Two equal rooms joined by three doors

The hard box 0 < x < 24, 0 < y < 12 has a thin hard wall at x = 12, open for 0 < y < 4, 5 < y < 6 and 7 < y < 12. Bound the lowest levels of the continuum −∇².

Bounds, including those on the lowest level's shift, are rounded outwards (lower ones down, upper ones up). Gaps and the shift come from the printed numbers.

Without the wall, the first levels are 5π²/576 = 0.08567 and π²/72 = 0.137078. With the doors shut, the first is π²/72 = 0.137078. At energy E, the mode sin qy with q = mπ/12 has κ = √(q² − E), and with unit value at the wall and zero at both ends, its slope drops there by D = 2κ coth 12κ.

Weinstein's method lowers the levels by relaxing ψ = 0 on the wall to the single condition ∫gψ dy = 0. Take g = 9 on (4, 4.25), 4 on (4.25, 4.75), 8 on (4.75, 5), 9 on (6, 6.25), 5 on (6.25, 6.75) and 12 on (6.75, 7), so that G = ∫g sin qy dy = [9 cos(4q) − 5 cos(17q/4) + 4 cos(19q/4) − 8 cos(5q) + 9 cos(6q) − 4 cos(25q/4) + 7 cos(27q/4) − 12 cos(7q)]/q. At E = 0.124:

m | κ | D | G | G²/D ≤
1 | 0.2355i | −1.443 | 13.390 | −124.2
2 | 0.3875 | 0.7751 | 2.272 | 6.7
3 | 0.7020 | 1.404 | −9.093 | 58.9
4 | 0.9862 | 1.972 | −1.991 | 2.1
5 | 1.2607 | 2.521 | 3.103 | 3.9
6 | 1.531 | 3.062 | −1.319 | 0.6
7 | 1.7984 | 3.597 | 1.309 | 0.5
8 | 2.0646 | 4.129 | 5.683 | 7.9
9 | 2.3297 | 4.659 | −2.494 | 1.4
10 | 2.594 | 5.188 | −8.272 | 13.2

The later terms add at most 21.9, for a total of at most −7.1. A negative total means that the constraint removes the one level below E, so λ₁ ≥ 0.124. From above, let ψ solve −∇²ψ = Eψ in each room. Across the doors it is piecewise linear, with 0 at the ends and 4 at 2, 3 at 3.5, 3 at 5.5, 5 at 7.5 and 6 at 9.5. Its transform is F = [8/3 sin(2q) + 16/3 sin(7q/2) − 6 sin(4q) − 6 sin(5q) + 12 sin(11q/2) − 6 sin(6q) − 10 sin(7q) + 19/2 sin(15q/2) + 29/10 sin(19q/2)]/q². At E = 0.127:

m | κ | D | F | F²D ≤
1 | 0.241787i | −1.9748 | 19.7433 | −769.7
2 | 0.3836 | 0.7674 | −7.835 | 47.2
3 | 0.6999 | 1.400 | 16.177 | 366.4
4 | 0.9847 | 1.969 | 3.123 | 19.3
5 | 1.2596 | 2.519 | −1.980 | 9.9
6 | 1.530 | 3.060 | 1.640 | 8.3
7 | 1.7976 | 3.595 | −1.601 | 9.3
8 | 2.064 | 4.128 | −3.244 | 43.5
9 | 2.329 | 4.658 | 0.411 | 0.8
10 | 2.5936 | 5.187 | 3.476 | 62.7

The later terms add at most 141.9, for a total of at most −60.4. This has the sign of ∫|∇ψ|² − Eψ², so λ₁ ≤ 0.127. With several functions of each kind the sums become matrices, whose negative eigenvalues count the levels. The first row below starts afresh, with a constant g on each piece of wall and a single hat function in each door, and later rows subdivide these, most finely near the wall's tips. Levels that the first row already fixes to within 0.05% are left out.

functions g, ψ | λ₁ | λ₃ | λ₄ | λ₁'s gap/shift | time
2, 3 | 0.1242 to 0.1293 | 0.285 to 0.302 | 0.3150 to 0.3251 | 43% | 90 ms
8, 9 | 0.1246 to 0.1258 | 0.2869 to 0.2906 | 0.3167 to 0.3190 | 10% | 0.1 s
16, 21 | 0.12496 to 0.12521 | 0.2877 to 0.2885 | 0.3172 to 0.3178 | 2.1% | 0.2 s
36, 46 | 0.125059 to 0.125085 | 0.2879 to 0.2881 | 0.3174 to 0.3175 | 0.22% | 0.4 s

The shift of λ₁ from the shut room is 0.01199 to 0.01202, and the table divides by the first. This shift is also the splitting from the lowest odd state, since that ignores the doors.